Handy–Bessis bounds for the potential −0.1r² + 6r³ + r⁶ (four dimensions, ℓ = 1)

A particle in four dimensions has H = ½p² + V(r), with V = −0.1r² + 6r³ + r⁶ and ħ = m = 1. Its angular momentum is ℓ = 1. Bound the lowest level of this sector, E₀.

Bounds, including derived ones, are rounded outwards (lower ones down, upper ones up). Widths and widening factors come from the printed numbers, and keep two significant digits.

The reduced radial function u obeys −0.5u″ + Uu = Eu, with U = 1.875r⁻² − 0.1r² + 6r³ + r⁶, and vanishes at the origin like r^(5/2). The lowest state has no node, so μₜ = ∫rᵗ Gu dr, with G = r^(5/2), are the moments of a positive measure. For a test function Gh, (H − E)Gh = GR with
  R = −0.5h″ − 2.5r⁻¹h′ + (r⁶ + 6r³ − 0.1r² − E)h.
At E = E₀, ∫GRu dr = 0. Taking h = rᵗ gives
  μₜ₊₆ + 6μₜ₊₃ − 0.1μₜ₊₂ − Eμₜ − 0.5t(t + 4)μₜ₋₂ = 0
With μ₀ = 1, in terms of E, μ₁, μ₋₁, μ₂, μ₃, μ₄ and μ₅,
  μ₆ = E + 0.1μ₂ − 6μ₃
  μ₇ = Eμ₁ + 2.5μ₋₁ + 0.1μ₃ − 6μ₄
  μ₈ = 6 + Eμ₂ + 0.1μ₄ − 6μ₅
  μ₉ = −6E + 10.5μ₁ − 0.6μ₂ + 36μ₃ + Eμ₃ + 0.1μ₅

Their Hankel matrix must be positive, also when weighted by r⁻¹. For instance,
  μ₄μ₆ − μ₅² = Eμ₄ + 0.1μ₂μ₄ − 6μ₃μ₄ − μ₅² ≥ 0
  μ₅μ₇ − μ₆² = −E² − 0.2Eμ₂ + 12Eμ₃ + Eμ₁μ₅ − 0.01μ₂² + 1.2μ₂μ₃ − 36μ₃² + 0.1μ₃μ₅ − 6μ₄μ₅ + 2.5μ₅μ₋₁ ≥ 0
Where that fails, some h has R > 0, which the integral above forbids at E₀. At E = 8.5,
  h = r² − 3r + 2.32
  h′ = 2r − 3
  h″ = 2
  R = r⁸ − 3r⁷ + 2.32r⁶ + 6r⁵ − 18.1r⁴ + 14.22r³ − 8.732r² + 25.5r − 25.72 + 7.5r⁻¹
R is positive for r > 0, with minimum 0.13 at r ≈ 0.641. As h > 0 too, the local energy E + R/h exceeds E, and E₀ > 8.5 (Barta).
At E = 13,
  h = r⁴ − 4r³ + 4.7r² − 0.5r − 1.358
  h′ = 4r³ − 12r² + 9.4r − 0.5
  h″ = 12r² − 24r + 9.4
  R = r¹⁰ − 4r⁹ + 4.7r⁸ + 5.5r⁷ − 25.458r⁶ + 28.6r⁵ − 16.47r⁴ + 43.902r³ − 76.9642r² + 48.5r − 10.546 + 1.25r⁻¹
R is positive for r > 0, with minimum 0.0070 at r ≈ 1.03. Here h changes sign at r ≈ 1.29. Kept only where h < 0, so that hR < 0, the test function is a trial state of energy below E, so E₀ < 13.
The table has the best bounds found as more moments are used, each with an exactly checked h. Diagonalization guides the search for E. The interval's width is relative to the first excitation energy in this sector, E₁ − E₀ ≈ 10.7.

moments up to | matrix size | E₀ | width | seconds
r⁶ | 4 | ≥ −0.1 | — | 0.06
r⁸ | 5 | ≥ 9.2 | — | 0.06
r¹⁰ | 6 | [9.8, 12.8] | 0.28 | 0.08
r¹² | 7 | [10.66, 11.17] | 0.048 | 0.1
r¹⁴ | 8 | [10.895, 10.967] | 0.0067 | 0.1
r¹⁶ | 9 | [10.915, 10.9254] | 9.7×10⁻⁴ | 0.2
r²⁰ | 11 | [10.92209, 10.92227] | 1.7×10⁻⁵ | 0.3
r²⁴ | 13 | [10.9222038, 10.9222078] | 3.7×10⁻⁷ | 0.4
r²⁸ | 15 | [10.9222054, 10.9222057] | 2.8×10⁻⁸ | 0.6

With moments up to r¹²: leaving out the matrix weighted by r⁻¹ widens the interval to [−5.6, 54.6], by a factor of 120. Any positive factor may multiply both the measure and the test function, which changes the recursion. With moments up to r¹², and factors scaled to the diagonalized state's size:

factor | E₀ | width
exp(−1.6r) | [10.83, 11.17] | 0.032
exp(−4r) | [10.74, 11.06] | 0.030
exp(−10r) | [10.52, 12.0] | 0.14
exp(−r²) | [10.888, 10.956] | 0.0064
exp(−2r²) | [10.915, 10.944] | 0.0027
exp(−6r²) | [−26.0, 12.5] | 3.6

With the factor exp(−2r²),
  R = −0.5h″ + (4r − 2.5r⁻¹)h′ + (r⁶ + 6r³ − 8.1r² + 12 − E)h
  μₜ₊₆ + 6μₜ₊₃ − 8.1μₜ₊₂ + [4(t + 3) − E]μₜ − 0.5t(t + 4)μₜ₋₂ = 0
At E = 10.8,
  h = r⁴ − 4r³ + 4.6r² − 2.2r + 2.13
  h′ = 4r³ − 12r² + 9.2r − 2.2
  h″ = 12r² − 24r + 9.2
  R = r¹⁰ − 4r⁹ + 4.6r⁸ + 3.8r⁷ − 29.97r⁶ + 60r⁵ − 33.26r⁴ − 22.2r³ + 9.067r² + 30.56r − 25.044 + 5.5r⁻¹
R is positive for r > 0, with minimum 0.0081 at r ≈ 0.910. Also h > 0, so E₀ > 10.8.
At E = 11.07,
  h = r⁴ + 30r³ − 20r² − 6r − 64
  h′ = 4r³ + 90r² − 40r − 6
  h″ = 12r² + 180r − 40
  R = r¹⁰ + 30r⁹ − 20r⁸ + 107.9r⁶ − 363r⁵ + 142.93r⁴ + 52.5r³ + 323.8r² − 344.58r + 60.48 + 15r⁻¹
R is positive for r > 0, with minimum 1.9 at r ≈ 0.605. Here h changes sign at r ≈ 1.57, so E₀ < 11.07.

moments up to | E₀ with this factor | width | seconds
r⁶ | ≥ 10.1 | — | 0.05
r⁸ | [10.1, 11.25] | 0.11 | 0.09
r¹⁰ | [10.82, 11.03] | 0.020 | 0.1
r¹² | [10.915, 10.944] | 0.0027 | 0.1
r¹⁴ | [10.9186, 10.92264] | 3.8×10⁻⁴ | 0.1
r¹⁶ | [10.92207, 10.92263] | 5.2×10⁻⁵ | 0.2
r²⁰ | [10.922196, 10.9222080] | 1.1×10⁻⁶ | 0.3
r²⁴ | [10.9222053, 10.9222056] | 2.8×10⁻⁸ | 0.4

Together, these bounds put E₀ in [10.9222054, 10.9222056].

Let E* be the lowest level for ℓ = 2. With test functions r^(7/2) exp(−2r²) h,
  R = −0.5h″ + (4r − 3.5r⁻¹)h′ + (r⁶ + 6r³ − 8.1r² + 16 − E)h
  μₜ₊₆ + 6μₜ₊₃ − 8.1μₜ₊₂ + [4(t + 4) − E]μₜ − 0.5t(t + 6)μₜ₋₂ = 0
  μ₆ = −16 + E + 8.1μ₂ − 6μ₃
  μ₇ = −20μ₁ + Eμ₁ + 3.5μ₋₁ + 8.1μ₃ − 6μ₄
  μ₈ = 8 − 24μ₂ + Eμ₂ + 8.1μ₄ − 6μ₅
At E = 15.4,
  h = r⁴ − 3.7r³ + 4r² − 1.92r + 1.76
  h′ = 4r³ − 11.1r² + 8r − 1.92
  h″ = 12r² − 22.2r + 8
  R = r¹⁰ − 3.7r⁹ + 4r⁸ + 4.08r⁷ − 28.54r⁶ + 53.97r⁵ − 27.32r⁴ − 20.508r³ + 0.144r² + 41.118r − 30.944 + 6.72r⁻¹
R is positive for r > 0, with minimum 0.015 at r ≈ 1.04. Also h > 0, so E* > 15.4.
At E = 15.8,
  h = r² − 1.1r − 0.8
  h′ = 2r − 1.1
  h″ = 2
  R = r⁸ − 1.1r⁷ − 0.8r⁶ + 6r⁵ − 14.7r⁴ + 4.11r³ + 14.68r² − 4.62r − 8.16 + 3.85r⁻¹
R is positive for r > 0, with minimum 0.061 at r ≈ 0.694. Here h changes sign at r ≈ 1.60, so E* < 15.8.
Moments up to r²⁴ put E* in [15.4773657, 15.4773661], and E* − E₀ in [4.5551601, 4.5551607].